How few T2′ squares a good lower bound needs

Example 1: alane, in 6-31G*

Alane (AlH₃, SMILES [AlH3]). Its nuclei are fixed at these points, in Å:
Al 0 0 0
H2 0 0 1.553
H3 1.345 0 −0.776
H4 −1.345 0 −0.776
We keep 6 electrons in 19 localized RHF/6-31G* orbitals, and freeze 10 core electrons. Filled in Hartree–Fock: 1 = σ(Al–H2), 2 = σ(Al–H3), 3 = σ(Al–H4). Empty: 4 = py(Al), 5 = σ*(Al–H2), 6 = σ*(Al–H3), 7 = σ*(Al–H4). Outer (empty, and beyond the valence shells): 8–16 = s, px, py, pz, dxy, dyz, dz², dxz, dx²−y² on Al; 17 = s on H2; 18 = s on H3; 19 = s on H4.

H is the Hamiltonian in these orbitals, defined by its integrals rounded to doubles, and E₀ is its lowest singlet energy, in this finite basis and not the continuum. Energies are in millihartree, measured from the Hartree–Fock energy, rounded to −243.61465 hartree. Hartree–Fock means the solution that our iterations reach, which need not be the lowest. Bounds are proved, rounding errors included, and other numbers are only computed. The bounds are rounded outwards, and the windows between them come from the printed numbers, as do percentages. A solve can stop short of its optimum, usually by under 0.1 millihartree, so two solves of the same program can differ slightly.

A lower bound L comes from a semidefinite program that writes H − L as a sum of squares, plus terms that vanish at this electron number and spin. The P, Q and G conditions supply the squares O†O in which O is a sum of terms a_p a_q (P), of terms a†_p a†_q (Q), or of terms a†_p a_q and a constant (G). The T2′ condition supplies (C + u)†(C + u) + (C + v)(C + v)†, whose three-body parts cancel. Here C is a sum of cubic terms a†_p a_q a_r, and u and v are sums of single annihilators. We use the doublet part of T2′, in which C has spin ½ and is a sum of terms E_pq a_r, where E_pq = a†_p↑ a_q↑ + a†_p↓ a_q↓. The dual program minimizes the energy over one- and two-electron density matrices that give the vanishing terms a zero mean and no allowed square a negative one. No real state need have these relaxed density matrices. A square's mean is a quadratic form in its coefficients, so each condition says that this form's matrix has no negative eigenvalue. To write it, we normal-order the terms with respect to Hartree–Fock, and count distinct products of spin-orbital operators as orthonormal.

An upper bound comes from a trial state, for which we try two or more choices of orbitals and starting point, suggested by a rough solve with T2′, and keep the most promising. Apart from the bound, we compute the state's second-order perturbation correction, from a random sample of its terms if there are too many to sum.

A selected-CI trial state of about 100,000 determinants in natural orbitals gives E₀ ≤ −72.37, and second-order perturbation theory would lower its energy by less than 0.01. P, Q and G give E₀ ≥ −82.03, so the window between the bounds is 9.66 wide.

With T2′ in full, E₀ ≥ −72.59, a window of 0.22. The certificate isn't unique, since a conserved quantity such as N̂ times an annihilator can be moved between C and u and v. We move all of those out of C, which makes its coefficients traceless. We count a doublet of squares as one, and call the sum of its squared coefficients its weight. The certificate then has 21 orthogonal T2′ squares that weigh over 1 millihartree, and their weights are 2400, 2400, 2100, 1400, 1400, 1400, 1100, 1100, 1100, 750, 750, 680, 680, 580, 480, 290, 290, 260, 83, 1.4 and 1.2. That count can be set by how many squares our solver starts with (one for each orbital and four more), and need not be what the optimum requires.

A solver that stores the squares themselves pays for each one, so we now limit their number, and leave P, Q and G unlimited. The problem is no longer convex, so these bounds are proved but may not be the best at each rank. Each new square starts from a lowest eigenvector of the whole T2′ matrix at the present relaxed density matrices, and then all the squares are optimized again. We try the ranks 1 to 6, 8, 10 and 13, and stop early if we have 98.5% of the gain of T2′ in full. Eigenvalues are in thousandths. We rotate the squares among themselves so that their u and v are concentrated on few orbitals, and show their largest coefficients, in √hartree, for annihilators of spin up and with the doublet's whole weight. We show them up to rank 6, and at the last rank. E(p,q) is E_pq.

Rank 1. The lowest eigenvalues beforehand are −16.1, −13.0, −13.0, −11.4 and −11.4.
Square 1 weighs 1900: v = 0.38 a2 + 0.38 a3 + 0.38 a1 + …, u = 0.23 a7 + 0.23 a6 + …, C = −0.19 E(1,1) a1 − 0.19 E(3,3) a3 − 0.19 E(2,2) a2 + …
This gives E₀ ≥ −77.00, a window of 4.63, and gains 5.03.

Rank 2. The lowest eigenvalues beforehand are −5.4, −5.4, −3.2, −3.0 and −2.9.
Square 1 weighs 1800 and is led by σ(Al–H4): v = 0.56 a3 + 0.43 a2 + …, u = 0.29 a14 + 0.20 a7 − 0.20 a16 + …, C = −0.14 E(3,3) a3 + 0.11 E(3,3) a2 − 0.10 E(15,1) a15 + …
Square 2 weighs 1800 and is led by σ(Al–H2): v = 0.65 a1 + 0.28 a2 + …, u = 0.26 a5 − 0.24 a14 + …, C = −0.10 E(12,2) a12 − 0.10 E(13,1) a13 − 0.10 E(1,1) a1 + …
This gives E₀ ≥ −75.15, a window of 2.78, and gains 1.85.

Rank 3. The lowest eigenvalues beforehand are −3.9, −2.0, −1.7, −1.5 and −1.4.
Square 1 weighs 1600 and is led by σ(Al–H2): v = 0.75 a1 + …, u = −0.44 a14 + 0.21 a5 + 0.18 a16 + …, C = 0.11 E(1,1) a5 − 0.10 E(13,2) a13 − 0.10 E(13,3) a13 + …
Square 2 weighs 1500 and is led by σ(Al–H4): v = 0.73 a3 + …, u = −0.48 a15 + 0.26 a14 − 0.20 a16 + 0.17 a7 + …, C = −0.10 E(3,3) a3 + 0.09 E(3,3) a7 + 0.08 E(3,7) a3 + …
Square 3 weighs 1500 and is led by σ(Al–H3): v = 0.74 a2 + …, u = 0.45 a15 + 0.24 a14 − 0.21 a16 + 0.18 a6 + …, C = −0.09 E(2,2) a2 + 0.09 E(2,2) a6 + 0.08 E(2,6) a2 + …
This gives E₀ ≥ −73.82, a window of 1.45, and gains 1.33.

Rank 4. The lowest eigenvalues beforehand are −0.70, −0.62, −0.60, −0.59 and −0.59.
Square 1 weighs 1600 and is led by σ(Al–H3): v = 0.72 a2 + …, u = 0.51 a15 + 0.22 a14 − 0.21 a16 + 0.16 a6 + …, C = −0.09 E(2,2) a2 + 0.09 E(2,2) a6 + 0.08 E(2,6) a2 + …
Square 2 weighs 1600 and is led by σ(Al–H2): v = 0.72 a1 + …, u = −0.53 a14 + 0.22 a16 + 0.20 a5 + …, C = 0.11 E(1,1) a5 + 0.09 E(11,1) a14 − 0.09 E(13,1) a13 + …
Square 3 weighs 1500 and is led by σ(Al–H4): v = 0.72 a3 + …, u = −0.50 a15 + 0.22 a14 − 0.19 a16 + 0.15 a7 + …, C = −0.10 E(3,3) a3 + 0.08 E(3,3) a7 + 0.08 E(3,7) a3 + …
Square 4 weighs 800: u = 0.22 a16 − 0.21 a6 − 0.20 a7 − 0.18 a5 − 0.14 a17 + …, C = 0.11 E(12,12) a2 + 0.10 E(13,13) a1 + 0.10 E(12,12) a3 + …
This gives E₀ ≥ −73.63, a window of 1.26, and gains 0.19.

Rank 5. The lowest eigenvalues beforehand are −0.56, −0.55, −0.46, −0.44 and −0.34.
Square 1 weighs 1600 and is led by σ(Al–H2): v = 0.72 a1 + …, u = −0.57 a14 + 0.27 a16 + 0.18 a5 + …, C = 0.10 E(1,1) a5 + 0.10 E(11,1) a14 − 0.09 E(1,1) a1 + …
Square 2 weighs 1600 and is led by σ(Al–H3): v = 0.72 a2 + …, u = 0.51 a15 − 0.22 a16 + 0.21 a14 + 0.16 a6 + …, C = −0.10 E(2,2) a2 + 0.09 E(2,2) a6 − 0.08 E(4,12) a2 + …
Square 3 weighs 1500 and is led by σ(Al–H4): v = 0.71 a3 + …, u = −0.52 a15 − 0.21 a16 + 0.20 a14 + 0.16 a7 + …, C = −0.10 E(3,3) a3 + 0.09 E(3,3) a7 + 0.08 E(4,12) a3 + …
Square 4 weighs 1100: u = 0.21 a7 + 0.21 a6 + 0.20 a5 − 0.16 a16 + 0.14 a17 + …, C = −0.14 E(13,13) a1 − 0.10 E(13,13) a3 − 0.10 E(13,3) a13 + …
Square 5 weighs 950 and is led by outer dxy(Al): u = 0.93 a12 + …, C = −0.03 E(4,7) a3 − 0.02 E(4,3) a7 + 0.02 E(4,6) a2 + …
This gives E₀ ≥ −73.33, a window of 0.96, and gains 0.30.

Rank 6. The lowest eigenvalues beforehand are −0.46, −0.38, −0.38, −0.29 and −0.26.
Square 1 weighs 1600 and is led by σ(Al–H2): v = 0.73 a1 + …, u = −0.61 a14 + 0.28 a16 + 0.16 a5 + …, C = 0.11 E(1,1) a5 + 0.09 E(11,1) a14 − 0.09 E(4,13) a1 + …
Square 2 weighs 1500 and is led by σ(Al–H3): v = 0.74 a2 + …, u = 0.54 a15 − 0.22 a16 + 0.20 a14 + …, C = −0.09 E(2,2) a2 + 0.09 E(2,2) a6 + 0.08 E(2,6) a2 + …
Square 3 weighs 1500 and is led by σ(Al–H4): v = 0.73 a3 + …, u = −0.53 a15 − 0.21 a16 + 0.20 a14 + …, C = −0.10 E(3,3) a3 + 0.09 E(3,3) a7 + 0.08 E(3,7) a3 + …
Square 4 weighs 1100: u = 0.21 a7 + 0.20 a6 + 0.19 a5 + 0.14 a17 + 0.13 a18 + …, C = 0.10 E(19,19) a3 + 0.10 E(18,18) a2 + 0.09 E(5,14) a1 + …
Square 5 weighs 960 and is led by outer dxy(Al): u = 0.96 a12 + …, C = −0.02 E(4,7) a3 + 0.02 E(4,6) a2 − 0.02 E(4,3) a7 + …
Square 6 weighs 890 and is led by outer dyz(Al): u = 0.93 a13 + …, C = 0.02 E(4,1) a5 + 0.02 E(5,4) a1 + 0.02 E(4,5) a1 + …
This gives E₀ ≥ −73.11, a window of 0.74, and gains 0.22.

Rank 8. The lowest eigenvalues beforehand are −0.39, −0.37, −0.26, −0.25 and −0.15.
This gives E₀ ≥ −72.83, a window of 0.46, and gains 0.28.

Rank 10. The lowest eigenvalues beforehand are −0.24, −0.23, −0.11, −0.11 and −0.10.
Square 1 weighs 1700 and is led by outer dz²(Al): u = 1.06 a14 − 0.42 a16 + 0.38 a17 + 0.27 a5 + …, C = 0.04 E(5,1) a1 + 0.04 E(17,11) a17 + 0.03 E(18,18) a2 + …
Square 2 weighs 1700 and is led by outer dxz(Al): u = 1.17 a15 − 0.28 a18 + 0.27 a19 + …, C = 0.03 E(19,19) a19 − 0.03 E(18,18) a18 − 0.03 E(6,2) a2 + …
Square 3 weighs 1200 and is led by σ(Al–H4): v = 0.74 a3 + …, u = −0.31 a16 + …, C = 0.10 E(3,3) a7 − 0.09 E(3,3) a3 − 0.08 E(19,19) a19 + …
Square 4 weighs 1100 and is led by σ(Al–H3): v = 0.74 a2 + …, u = −0.21 a16 + …, C = 0.10 E(2,2) a6 − 0.09 E(2,2) a2 + 0.08 E(2,6) a2 + …
Square 5 weighs 1100 and is led by σ(Al–H2): v = 0.74 a1 + …, u = −0.20 a16 + 0.15 a5 + …, C = 0.10 E(1,1) a5 − 0.09 E(1,1) a1 − 0.09 E(17,1) a17 + …
Square 6 weighs 1000 and is led by outer dxy(Al): u = 0.98 a12 + …, C = −0.02 E(4,7) a3 − 0.02 E(4,3) a7 + 0.02 E(4,2) a6 + …
Square 7 weighs 1000 and is led by outer dyz(Al): u = 0.98 a13 + …, C = 0.02 E(4,5) a1 + 0.02 E(4,1) a5 + 0.02 E(4,8) a1 + …
Square 8 weighs 990 and is led by σ*(Al–H4): u = 0.64 a7 + 0.34 a16 + 0.33 a19 + 0.25 a9 + 0.13 a11 + …, C = −0.09 E(3,3) a3 + 0.06 E(18,18) a2 − 0.06 E(19,19) a19 + …
Square 9 weighs 970 and is led by σ*(Al–H3): u = 0.64 a6 + 0.34 a18 + 0.32 a16 − 0.25 a9 + 0.13 a11 + …, C = −0.08 E(2,2) a2 + 0.05 E(19,19) a3 − 0.05 E(18,18) a18 + …
Square 10 weighs 840 and is led by σ*(Al–H2): u = 0.61 a5 − 0.31 a11 + 0.28 a17 + 0.24 a16 + …, C = −0.08 E(1,1) a1 − 0.06 E(17,17) a17 − 0.06 E(17,1) a17 + …
This gives E₀ ≥ −72.70, a window of 0.33, and gains 0.13.

Of the 9.44 that T2′ can gain, rank 1 gets 53%, rank 2 gets 73% and rank 5 gets 92%.

Example 2: alane with its Al–H2, Al–H3 and Al–H4 bonds stretched to 2.15 Å, in 6-31+G

The definitions and methods carry over from above, with every symbol now referring to this example.

Alane (AlH₃, SMILES [AlH3]), with its Al–H2, Al–H3 and Al–H4 bonds stretched from 1.55 to 2.15 Å. Its nuclei are fixed at these points, in Å:
Al 0 0 0
H2 0 0 2.15
H3 1.862 0 −1.075
H4 −1.862 0 −1.075
We keep 6 electrons in 18 localized RHF/6-31+G orbitals, and freeze 10 core electrons. Filled in Hartree–Fock: 1 = σ(Al–H2), 2 = σ(Al–H3), 3 = σ(Al–H4). Empty: 4 = py(Al), 5 = σ*(Al–H2), 6 = σ*(Al–H3), 7 = σ*(Al–H4). Outer (empty, and beyond the valence shells): 8–15 = s, s′, px, py, pz, px′, py′, pz′ on Al; 16 = s on H2; 17 = s on H3; 18 = s on H4.

Energies are in millihartree, measured from the Hartree–Fock energy, rounded to −243.46004 hartree.

A selected-CI trial state of about 33,000 determinants in natural orbitals gives E₀ ≤ −95.77, and second-order perturbation theory would lower its energy by 0.02. P, Q and G give E₀ ≥ −110.50, so the window between the bounds is 14.73 wide.

With T2′ in full, E₀ ≥ −96.40, a window of 0.63. The certificate then has 22 orthogonal T2′ squares that weigh over 1 millihartree, and their weights are 2000, 2000, 2000, 890, 880, 880, 780, 710, 690, 690, 430, 430, 380, 360, 270, 270, 220, 84, 29, 27, 7.1 and 3.2.

Rank 1. The lowest eigenvalues beforehand are −46.0, −35.3, −34.2, −34.2 and −31.8.
Square 1 weighs 1800: v = 0.21 a1 + 0.21 a2 + 0.21 a3 + …, u = −0.13 a7 − 0.13 a6 + …, C = 0.19 E(5,5) a5 + 0.19 E(6,6) a6 + 0.19 E(7,7) a7 + …
This gives E₀ ≥ −102.10, a window of 6.33, and gains 8.40.

Rank 2. The lowest eigenvalues beforehand are −13.7, −13.7, −11.5, −11.5 and −11.1.
Square 1 weighs 1800: v = −0.19 a2 − 0.09 a3 + …, u = 0.21 a6 + 0.20 a7 − 0.07 a18 + …, C = −0.25 E(6,6) a6 − 0.25 E(7,7) a7 − 0.19 E(8,4) a4 + …
Square 2 weighs 1200 and is led by σ*(Al–H2): v = −0.29 a1 − 0.24 a3 − 0.15 a2 + …, u = 0.43 a5 − 0.23 a12 + …, C = 0.10 E(11,8) a4 + 0.10 E(8,4) a4 + 0.08 E(12,4) a4 + …
This gives E₀ ≥ −99.43, a window of 3.66, and gains 2.67.

Rank 3. The lowest eigenvalues beforehand are −6.9, −6.1, −5.6, −5.0 and −4.2.
Square 1 weighs 1300 and is led by σ(Al–H3): v = 0.47 a2 + …, u = 0.17 a7 + 0.16 a10 − 0.10 a6 + …, C = 0.16 E(6,6) a6 − 0.12 E(16,5) a16 + 0.11 E(6,2) a17 + …
Square 2 weighs 1300 and is led by σ(Al–H4): v = 0.48 a3 + …, u = 0.18 a6 − 0.17 a10 + 0.14 a12 + …, C = 0.14 E(7,7) a7 + 0.11 E(7,3) a18 + 0.11 E(18,6) a6 + …
Square 3 weighs 1300 and is led by σ(Al–H2): v = 0.45 a1 + …, u = −0.25 a5 + 0.25 a12 + 0.20 a7 + …, C = 0.14 E(16,5) a16 + 0.09 E(16,1) a16 − 0.08 E(4,5) a4 + …
This gives E₀ ≥ −98.02, a window of 2.25, and gains 1.41.

Rank 4. The lowest eigenvalues beforehand are −2.7, −2.6, −2.4, −1.2 and −1.1.
Square 1 weighs 1300 and is led by σ(Al–H2): v = 0.51 a1 + …, u = −0.21 a10 − 0.12 a7 + …, C = 0.15 E(16,1) a16 + 0.11 E(1,5) a1 + 0.09 E(8,1) a16 + …
Square 2 weighs 1300 and is led by σ(Al–H3): v = 0.54 a2 + …, u = 0.32 a6 − 0.20 a10 − 0.18 a5 − 0.14 a7 + …, C = 0.19 E(17,2) a17 − 0.14 E(17,6) a17 + 0.11 E(2,6) a2 + …
Square 3 weighs 1200 and is led by σ(Al–H4): v = 0.54 a3 + …, u = 0.20 a7 − 0.14 a10 − 0.12 a18 − 0.11 a6 + …, C = 0.23 E(18,3) a18 − 0.14 E(18,7) a18 + 0.11 E(3,7) a3 + …
Square 4 weighs 1000: u = 0.29 a5 − 0.28 a7 − 0.25 a12 − 0.19 a10 − 0.09 a15 + …, C = −0.13 E(11,1) a11 − 0.11 E(16,1) a16 + 0.09 E(11,6) a4 + …
This gives E₀ ≥ −97.16, a window of 1.39, and gains 0.86.

Rank 5. The lowest eigenvalues beforehand are −2.0, −1.6, −0.9, −0.7 and −0.5.
Square 1 weighs 1200 and is led by σ(Al–H4): v = 0.52 a3 + …, u = 0.25 a7 − 0.15 a18 − 0.13 a10 − 0.11 a6 + …, C = 0.24 E(18,3) a18 − 0.15 E(18,7) a18 + 0.11 E(7,3) a18 + …
Square 2 weighs 1100 and is led by σ(Al–H3): v = 0.53 a2 + …, u = 0.24 a6 + …, C = 0.21 E(17,2) a17 − 0.15 E(17,6) a17 + 0.12 E(2,6) a2 + …
Square 3 weighs 1100 and is led by σ(Al–H2): v = 0.53 a1 + …, u = 0.22 a5 + …, C = 0.12 E(16,1) a16 + 0.10 E(1,5) a1 + 0.09 E(8,1) a16 + …
Square 4 weighs 940 and is led by outer pz(Al): u = 0.38 a12 − 0.32 a5 + 0.16 a6 + 0.15 a7 + 0.12 a15 + …, C = 0.10 E(11,1) a11 + 0.10 E(16,1) a16 + 0.08 E(11,4) a16 + …
Square 5 weighs 740 and is led by outer px(Al): u = 0.47 a10 + 0.26 a7 − 0.23 a6 + 0.12 a13 + …, C = 0.08 E(11,1) a11 − 0.07 E(18,3) a18 + 0.06 E(13,3) a18 + …
This gives E₀ ≥ −96.86, a window of 1.09, and gains 0.30.

Rank 6. The lowest eigenvalues beforehand are −1.3, −0.6, −0.5, −0.3 and −0.2.
Square 1 weighs 1200 and is led by σ(Al–H2): v = 0.43 a1 + 0.30 a2 + 0.28 a3 + …, C = −0.14 E(9,4) a4 − 0.13 E(11,8) a4 + 0.11 E(16,1) a16 + …
Square 2 weighs 1100 and is led by outer pz(Al): v = −0.17 a2 − 0.16 a3 + 0.11 a1 + …, u = 0.50 a12 + 0.18 a15 + …, C = −0.14 E(17,2) a17 − 0.12 E(18,3) a18 + 0.09 E(12,1) a16 + …
Square 3 weighs 930 and is led by outer px(Al): v = −0.17 a3 + 0.13 a2 + …, u = 0.58 a10 + 0.17 a13 + …, C = −0.15 E(18,3) a18 + 0.10 E(17,2) a17 − 0.07 E(13,4) a4 + …
Square 4 weighs 850 and is led by σ*(Al–H4): v = 0.29 a3 + …, u = 0.49 a7 − 0.14 a18 + …, C = −0.16 E(18,7) a18 + 0.13 E(18,3) a18 − 0.11 E(3,3) a3 + …
Square 5 weighs 830 and is led by σ*(Al–H3): v = 0.28 a2 + …, u = 0.48 a6 − 0.13 a17 + …, C = −0.16 E(17,6) a17 + 0.14 E(17,2) a17 − 0.12 E(2,2) a2 + …
Square 6 weighs 720 and is led by σ*(Al–H2): v = 0.19 a1 + …, u = 0.50 a5 − 0.12 a16 + …, C = 0.10 E(1,1) a5 − 0.08 E(1,1) a1 + 0.08 E(11,8) a4 + …
This gives E₀ ≥ −96.71, a window of 0.94, and gains 0.15.

Rank 8. The lowest eigenvalues beforehand are −0.51, −0.46, −0.24, −0.19 and −0.18.
Square 1 weighs 880 and is led by σ(Al–H2): v = 0.41 a1 + 0.10 a2 + 0.10 a3 + …, u = 0.09 a8 + 0.08 a5 + …, C = 0.10 E(16,1) a16 − 0.10 E(9,4) a4 − 0.09 E(17,17) a2 + …
Square 2 weighs 850 and is led by σ(Al–H4): v = 0.41 a3 + 0.10 a1 + 0.10 a2 + …, C = 0.24 E(18,3) a18 − 0.11 E(18,7) a18 + 0.09 E(7,3) a18 + …
Square 3 weighs 840 and is led by σ(Al–H3): v = 0.41 a2 + 0.10 a1 + 0.10 a3 + …, C = 0.23 E(17,2) a17 − 0.11 E(17,6) a17 − 0.11 E(11,8) a4 + …
Square 4 weighs 750 and is led by outer pz(Al): u = 0.70 a12 − 0.18 a16 + 0.17 a15 + …, C = −0.08 E(17,2) a17 − 0.07 E(18,3) a18 + 0.05 E(11,1) a11 + …
Square 5 weighs 750 and is led by outer px(Al): u = 0.72 a10 + 0.17 a13 + …, C = −0.10 E(18,3) a18 + 0.08 E(17,2) a17 + 0.05 E(11,1) a11 + …
Square 6 weighs 720 and is led by σ*(Al–H2): v = 0.19 a1 + …, u = 0.50 a5 − 0.19 a16 + …, C = 0.09 E(1,1) a5 + 0.08 E(11,8) a4 − 0.07 E(1,1) a1 + …
Square 7 weighs 710 and is led by σ*(Al–H4): v = 0.16 a3 + …, u = 0.49 a7 − 0.18 a18 + …, C = −0.11 E(18,7) a18 − 0.09 E(3,3) a3 + 0.09 E(11,8) a4 + …
Square 8 weighs 670 and is led by σ*(Al–H3): v = 0.16 a2 + …, u = 0.49 a6 − 0.19 a17 + …, C = −0.11 E(17,6) a17 − 0.09 E(2,2) a2 + 0.09 E(17,17) a2 + …
This gives E₀ ≥ −96.60, a window of 0.83, and gains 0.11.

Of the 14.10 that T2′ can gain, rank 1 gets 60%, rank 2 gets 79% and rank 4 gets 95%.

Example 3: hydrazine with the three bonds at N2 in one plane, in 6-31G*

The definitions and methods carry over from above, with every symbol now referring to this example.

Hydrazine (H₄N₂, SMILES NN, with its heavy atoms numbered from the left), with the three bonds at N2 in one plane. Its nuclei are fixed at these points, in Å:
N1 −0.058 0.105 −0.723
N2 0.01 −0.013 0.696
H3 0.862 0.114 −1.168
H4 −0.574 −0.696 −1.076
H5 −0.247 0.8 1.249
H6 0.299 −0.861 1.187
We keep 14 electrons in 34 localized RHF/6-31G* orbitals, and freeze 4 core electrons. Filled in Hartree–Fock: 1 = sp(N1), 2 = σ(N1–N2), 3 = σ(N1–H3), 4 = σ(N1–H4), 5 = p(N2), 6 = σ(N2–H5), 7 = σ(N2–H6). Empty: 8 = σ*(N1–N2), 9 = σ*(N1–H3), 10 = σ*(N1–H4), 11 = σ*(N2–H5), 12 = σ*(N2–H6). Outer (empty, and beyond the valence shells): 13–21 = s, px, py, pz, dxy, dyz, dz², dxz, dx²−y² on N1; 22–30 = s, px, py, pz, dxy, dyz, dz², dxz, dx²−y² on N2; 31 = s on H3; 32 = s on H4; 33 = s on H5; 34 = s on H6.

Energies are in millihartree, measured from the Hartree–Fock energy, rounded to −111.15331 hartree.

A selected-CI trial state of about 1 million determinants in localized orbitals gives E₀ ≤ −351.3, and second-order perturbation theory would lower its energy by 7.4. P, Q and G give E₀ ≥ −458.4, so the window between the bounds is 107.1 wide.

With T2′ in full, E₀ ≥ −361.0, a window of 9.7. The certificate then has 38 orthogonal T2′ squares that weigh over 1 millihartree, and their weights are 5300, 5000, 4900, 4500, 4500, 4200, 4000, 3700, 3400, 3000, 2800, 2500, 2100, 2000, 2000, 2000, 1900, 1800, 1800, 1700, 1700, 1700, 1600, 1400, 1200, 1200, 1100, 710, 580, 570, 310, 280, 170, 110, 17, 7.0, 5.7 and 1.9.

Rank 1. The lowest eigenvalues beforehand are −30.7, −27.0, −24.4, −23.9 and −23.3.
Square 1 weighs 8300: v = 0.89 a2 + …, u = 0.45 a8 + …, C = −0.18 E(6,6) a28 + 0.17 E(8,2) a28 + 0.16 E(7,7) a27 + …
This gives E₀ ≥ −432.4, a window of 81.1, and gains 26.0.

Rank 2. The lowest eigenvalues beforehand are −20.7, −19.6, −19.1, −18.1 and −17.0.
Square 1 weighs 6800 and is led by σ(N1–N2): v = 0.96 a2 + 0.23 a7 + …, u = 0.37 a8 + 0.32 a27 − 0.26 a29 + …, C = 0.17 E(8,2) a28 − 0.16 E(7,7) a28 − 0.15 E(6,6) a28 + …
Square 2 weighs 5700 and is led by σ(N1–H4): v = 0.79 a4 + 0.61 a3 + …, u = 0.43 a27 − 0.33 a8 − 0.29 a29 + …, C = −0.15 E(26,30) a5 + 0.15 E(30,26) a5 + 0.13 E(6,6) a28 + …
This gives E₀ ≥ −417.5, a window of 66.2, and gains 14.9.

Rank 3. The lowest eigenvalues beforehand are −17.5, −17.0, −15.8, −15.4 and −13.8.
Square 1 weighs 6800 and is led by σ(N1–N2): v = 0.96 a2 + 0.24 a7 + …, u = 0.39 a8 + 0.32 a27 − 0.22 a29 + …, C = 0.17 E(8,2) a28 − 0.16 E(7,7) a28 + 0.15 E(7,7) a27 + …
Square 2 weighs 4800 and is led by σ(N1–H4): v = 0.92 a4 + …, u = 0.71 a20 − 0.52 a29 − 0.24 a8 + 0.23 a14 + …, C = 0.18 E(21,17) a1 − 0.17 E(17,21) a1 − 0.11 E(17,4) a17 + …
Square 3 weighs 4600 and is led by σ(N1–H3): v = 0.95 a3 + …, u = 0.59 a27 − 0.48 a18 − 0.40 a20 − 0.24 a24 + …, C = 0.15 E(17,21) a1 − 0.13 E(21,17) a1 + 0.11 E(30,26) a5 + …
This gives E₀ ≥ −407.4, a window of 56.1, and gains 10.1.

Rank 4. The lowest eigenvalues beforehand are −14.5, −13.7, −13.5, −12.1 and −9.2.
Square 1 weighs 6200 and is led by σ(N1–N2): v = 1.02 a2 + …, u = 0.31 a8 + 0.29 a27 − 0.26 a18 + 0.22 a20 + …, C = 0.17 E(8,2) a28 + 0.16 E(28,29) a5 − 0.15 E(29,28) a5 + …
Square 2 weighs 4600 and is led by σ(N1–H4): v = 0.98 a4 + …, u = 0.82 a20 − 0.42 a29 − 0.22 a8 + 0.22 a14 + …, C = 0.19 E(21,17) a1 − 0.18 E(17,21) a1 − 0.11 E(17,4) a17 + …
Square 3 weighs 4600 and is led by σ(N1–H3): v = 1.01 a3 + 0.25 a4 + …, u = −0.61 a18 + 0.50 a27 − 0.45 a20 + …, C = 0.15 E(17,21) a1 − 0.14 E(21,17) a1 − 0.10 E(21,3) a21 + …
Square 4 weighs 3900 and is led by σ(N2–H6): v = 0.98 a7 + 0.48 a6 + …, u = 0.41 a27 − 0.34 a11 + 0.22 a18 + …, C = −0.15 E(28,29) a5 + 0.12 E(11,6) a33 + 0.12 E(29,28) a5 + …
This gives E₀ ≥ −397.4, a window of 46.1, and gains 10.0.

Rank 5. The lowest eigenvalues beforehand are −12.1, −11.6, −10.4, −5.9 and −4.9.
Square 1 weighs 8400: v = 0.38 a1 − 0.20 a5 + …, C = −0.33 E(21,1) a21 − 0.33 E(17,1) a17 + 0.31 E(21,17) a3 + …
Square 2 weighs 5900 and is led by σ(N1–N2): v = 1.03 a2 + …, u = 0.28 a8 − 0.26 a19 + 0.26 a27 − 0.21 a18 + …, C = −0.19 E(15,1) a19 − 0.19 E(29,28) a5 + 0.18 E(8,2) a28 + …
Square 3 weighs 4800 and is led by outer dyz(N1): v = −1.03 a3 − 0.46 a4 − 0.29 a2 + …, u = 1.18 a18 + 0.55 a19 + …, C = −0.11 E(31,31) a9 − 0.09 E(31,9) a31 − 0.08 E(17,19) a17 + …
Square 4 weighs 4300 and is led by outer dxz(N1): v = 0.95 a4 + …, u = 1.34 a20 − 0.34 a19 + …, C = 0.12 E(32,32) a10 + 0.10 E(32,10) a32 + 0.09 E(21,17) a1 + …
Square 5 weighs 4200 and is led by σ(N2–H6): v = 1.07 a7 + 0.41 a6 + …, u = 0.85 a27 − 0.37 a29 − 0.23 a11 + …, C = −0.12 E(28,29) a5 + 0.11 E(29,28) a5 − 0.09 E(12,12) a7 + …
This gives E₀ ≥ −390.0, a window of 38.7, and gains 7.4.

Rank 6. The lowest eigenvalues beforehand are −8.4, −7.5, −6.2, −4.0 and −3.6.
Square 1 weighs 8600: v = 0.40 a1 − 0.22 a5 + …, C = −0.40 E(17,1) a17 − 0.40 E(21,1) a21 + 0.37 E(30,5) a30 + …
Square 2 weighs 4800 and is led by outer dyz(N1): v = −0.83 a3 − 0.63 a6 − 0.36 a4 + …, u = 1.51 a18 + …, C = −0.09 E(31,31) a9 − 0.07 E(33,33) a11 − 0.07 E(31,9) a31 + …
Square 3 weighs 4700 and is led by outer dz²(N1): v = 0.78 a6 − 0.51 a3 − 0.49 a4 − 0.48 a2 + …, u = 1.41 a19 + …, C = 0.10 E(33,33) a11 − 0.07 E(28,29) a5 + 0.07 E(33,11) a33 + …
Square 4 weighs 4700 and is led by σ(N1–N2): v = 0.97 a2 + 0.30 a6 − 0.26 a4 − 0.25 a3 + …, u = 0.33 a8 + …, C = −0.18 E(29,28) a5 − 0.15 E(15,1) a19 + 0.15 E(23,5) a28 + …
Square 5 weighs 4600 and is led by outer dyz(N2): v = 1.13 a7 + 0.32 a6 + …, u = 1.19 a27 − 0.66 a29 + …, C = 0.10 E(34,34) a12 − 0.10 E(12,12) a7 − 0.09 E(28,29) a5 + …
Square 6 weighs 4500 and is led by outer dxz(N1): v = 0.87 a4 − 0.40 a3 + …, u = 1.55 a20 + …, C = 0.12 E(32,32) a10 + 0.09 E(32,10) a32 − 0.08 E(31,31) a9 + …
This gives E₀ ≥ −383.0, a window of 31.7, and gains 7.0.

Rank 8. The lowest eigenvalues beforehand are −7.3, −5.1, −3.5, −2.9 and −2.7.
This gives E₀ ≥ −375.8, a window of 24.5, and gains 7.2.

Rank 10. The lowest eigenvalues beforehand are −2.3, −2.2, −2.1, −1.8 and −1.6.
This gives E₀ ≥ −373.2, a window of 21.9, and gains 2.6.

Rank 13. The lowest eigenvalues beforehand are −1.9, −1.8, −1.7, −1.5 and −1.4.
Square 1 weighs 5500: v = 0.15 a5 − 0.09 a1 − 0.09 a2 + 0.08 a3 + …, u = 0.06 a12 + …, C = −0.21 E(23,5) a28 + 0.18 E(15,1) a21 − 0.18 E(31,3) a31 + …
Square 2 weighs 4900 and is led by outer dz²(N1): v = 0.61 a4 − 0.49 a2 + 0.42 a3 + …, u = 1.83 a19 + …, C = 0.07 E(32,32) a10 + 0.05 E(31,31) a9 + 0.05 E(32,10) a32 + …
Square 3 weighs 4500 and is led by outer dx²−y²(N2): v = −0.89 a7 + 0.34 a6 + …, u = 1.65 a30 + …, C = −0.12 E(34,34) a12 − 0.08 E(34,12) a34 − 0.08 E(33,6) a33 + …
Square 4 weighs 4300 and is led by outer dz²(N2): v = −0.60 a2 + …, u = 1.79 a28 + …, C = 0.05 E(2,8) a8 + 0.04 E(27,33) a6 − 0.04 E(25,5) a23 + …
Square 5 weighs 4000 and is led by outer dxy(N1): v = 0.58 a3 − 0.43 a4 + …, u = 1.69 a17 + …, C = 0.09 E(14,13) a1 + 0.08 E(31,31) a9 + 0.07 E(31,9) a31 + …
Square 6 weighs 3900 and is led by outer dxz(N2): v = 0.41 a5 + …, u = 1.79 a29 + …, C = −0.05 E(30,30) a5 − 0.05 E(26,26) a5 − 0.05 E(23,5) a23 + …
Square 7 weighs 3900 and is led by outer dx²−y²(N1): v = −0.48 a1 − 0.40 a3 + …, u = 1.64 a21 + …, C = −0.08 E(32,4) a32 + 0.06 E(3,3) a3 + 0.06 E(9,9) a3 + …
Square 8 weighs 3800 and is led by outer dxz(N1): v = −0.37 a3 + …, u = 1.79 a20 + …, C = −0.05 E(31,31) a9 + 0.04 E(14,1) a13 − 0.04 E(14,13) a1 + …
Square 9 weighs 3800 and is led by outer dyz(N1): u = 1.79 a18 + …, C = 0.04 E(15,1) a15 − 0.04 E(15,13) a3 − 0.04 E(21,32) a4 + …
Square 10 weighs 3800 and is led by outer dyz(N2): u = 1.80 a27 + …, C = 0.04 E(27,11) a6 − 0.03 E(34,34) a12 + 0.03 E(6,6) a6 + …
Square 11 weighs 3500 and is led by outer dxy(N2): v = −0.44 a5 + …, u = 1.67 a26 + …, C = 0.06 E(30,30) a5 + 0.06 E(6,6) a5 + 0.06 E(26,26) a5 + …
Square 12 weighs 3400 and is led by σ(N2–H5): v = 0.97 a6 + 0.58 a7 + 0.50 a2 + …, u = −0.60 a25 + 0.49 a22 + …, C = −0.09 E(22,5) a23 − 0.08 E(11,11) a6 + 0.08 E(33,33) a11 + …
Square 13 weighs 3000 and is led by σ(N1–H4): v = 0.71 a4 + 0.65 a3 + 0.63 a2 + …, u = 0.60 a16 − 0.39 a8 + …, C = −0.07 E(13,1) a15 − 0.06 E(10,10) a4 − 0.06 E(21,21) a8 + …
This gives E₀ ≥ −368.3, a window of 17.0, and gains 4.9.

Of the 97.4 that T2′ can gain, rank 1 gets 27%, rank 5 gets 70% and rank 13 gets 93%.